Consistent marginals for a spin-(½, 3/2, ½) Heisenberg strip with three sites, one triangle and one square per cell

Each cell n ∈ ℤ has spins aₙ, bₙ and cₙ of lengths ½, 3/2 and ½ (ħ = 1), and

H = Σₙ [aₙ·bₙ + bₙ·cₙ + aₙ·cₙ + aₙ·bₙ₊₁ + bₙ·cₙ₊₁ + cₙ·aₙ₊₂].

Bound the ground-state energy per cell, e, by requiring a cluster's density matrix to look translation invariant.

Gaps and percentages come from the printed, rounded numbers, unless stated otherwise.

On the consecutive sites b₁, c₁, a₂, b₂, c₂, a₃, b₃ (written b₁…b₃), sharing each term equally among its copies gives

K = (1/2) (a₂·b₂ + a₃·b₃ + b₁·c₁ + b₂·c₂) + a₂·c₂ + a₂·b₃ + b₁·c₂ + c₁·a₃,

whose translates add up to H. The lowest sectors of K begin at −3.982 for total spin ½ (29 multiplets), −4.299 for 3/2 (46) and −4.3132 for 5/2 (45). So e ≥ −4.314 (bounds are verified and rounded outwards). Averaged over translations, the true state has the same reduced density matrix (marginal) on b₁…b₂ and b₂…b₃, and minimizing ⟨K⟩ under that condition raises the bound to −4.127. To see what matters, each row below requires one more operator to have the same mean on all its copies in the cluster. Each was picked for its gain and simplicity, from up to 13 tried at that step.

operator | copies' means in the previous optimal density matrix | e ≥ | part of the full gain so far | lost if only this row is dropped (from unrounded values)
aₙ·bₙ | −0.52, −1.07 | −4.226 | 47% | 0.2%
bₙ·cₙ | −0.95, −0.38 | −4.148 | 89% | 0.2%
{bₙ·bₙ₊₁, bₙ₊₁·cₙ} (anticommutator) | −1.49, −1.09 | −4.143 | 91% | 1%
{aₙ₊₁·bₙ, bₙ·bₙ₊₁} (anticommutator) | −1.18, −1.67 | −4.133 | 97% | 1%
{cₙ·bₙ, bₙ·bₙ₊₁} (anticommutator) | −2.01, −1.85 | −4.131 | 98% | 1%
{bₙ·bₙ₊₁, bₙ₊₁·aₙ₊₁} (anticommutator) | −1.86, −2.04 | −4.130 | 98% | 1%

The multipliers of these conditions add terms that cancel between translates. Rounded, they give the certificate

K′ = 0.55 a₂·b₂ + 0.45 a₃·b₃ + 0.45 b₁·c₁ + 0.55 b₂·c₂ + a₂·c₂ + a₂·b₃ + b₁·c₂ + c₁·a₃ − 0.05 {b₁·b₂, b₂·c₁} + 0.05 {b₂·b₃, b₃·c₂} + 0.05 {a₂·b₁, b₁·b₂} − 0.05 {a₃·b₂, b₂·b₃}.

The multiplier of {cₙ·bₙ, bₙ·bₙ₊₁} rounds to zero. The multiplier of {bₙ·bₙ₊₁, bₙ₊₁·aₙ₊₁} rounds to zero. The lowest sectors of K′ begin at −4.072 for total spin 3/2, −4.137 for 5/2 and −4.122 for 7/2. So e ≥ −4.137. The last row's −4.130 uses the multipliers before rounding, and the full −4.127 uses all the conditions, in separate certificates.

Matrix-product states of bond dimension χ give e ≤ −2.974 (χ = 2), −3.299 (χ = 4), −3.599 (χ = 8), −3.619 (χ = 16) and −3.635 (χ = 32). The best product state found has −2.857, so the correlation energy is about 0.778. The table's three lower bounds impose no condition, equal means for the terms of H, and equal marginals. The gap from the third to −3.635 is given relative to the correlation energy.

best cluster tried of each length | states | no condition | terms of H | marginals | gap | time
b₁…b₃ | 1024 | −4.314 | −4.148 | −4.127 | 63% | 0.5 s
a₁…b₃ | 2048 | −4.192 | −4.131 | −4.099 | 60% | 0.8 s
b₁…a₄ | 4096 | −4.171 | −3.970 | −3.873 | 31% | 3 s

Hence −3.873 ≤ e ≤ −3.635. The lower bound comes from the marginals on b₁…a₄, by a separate certificate that is not printed. On b₁…a₄, operators outside H close 29% of the gap left at −3.970.

uncertified mean (a selection) | optimum on 7 spins | on 9 | trial state
aₙ·bₙ | −0.698 | −0.808 | −0.871
bₙ·cₙ | −0.698 | −0.785 | −0.871
aₙ·cₙ | 0.044 | 0.070 | 0.123
aₙ·bₙ₊₁ | −1.131 | −1.057 | −0.992
bₙ·cₙ₊₁ | −1.131 | −0.986 | −0.992
cₙ·aₙ₊₂ | −0.514 | −0.307 | −0.032
{bₙ·bₙ₊₁, bₙ₊₁·cₙ} | −1.477 | −1.760 | −2.348
{aₙ₊₁·bₙ, bₙ·bₙ₊₁} | −1.477 | −1.834 | −2.348

The optimum has entropy 3.56 bits on b₁…b₃ but 4.58 on b₁…b₂, a drop that no translation-invariant state can have. On b₁…a₄ the drop is 0.70 bits.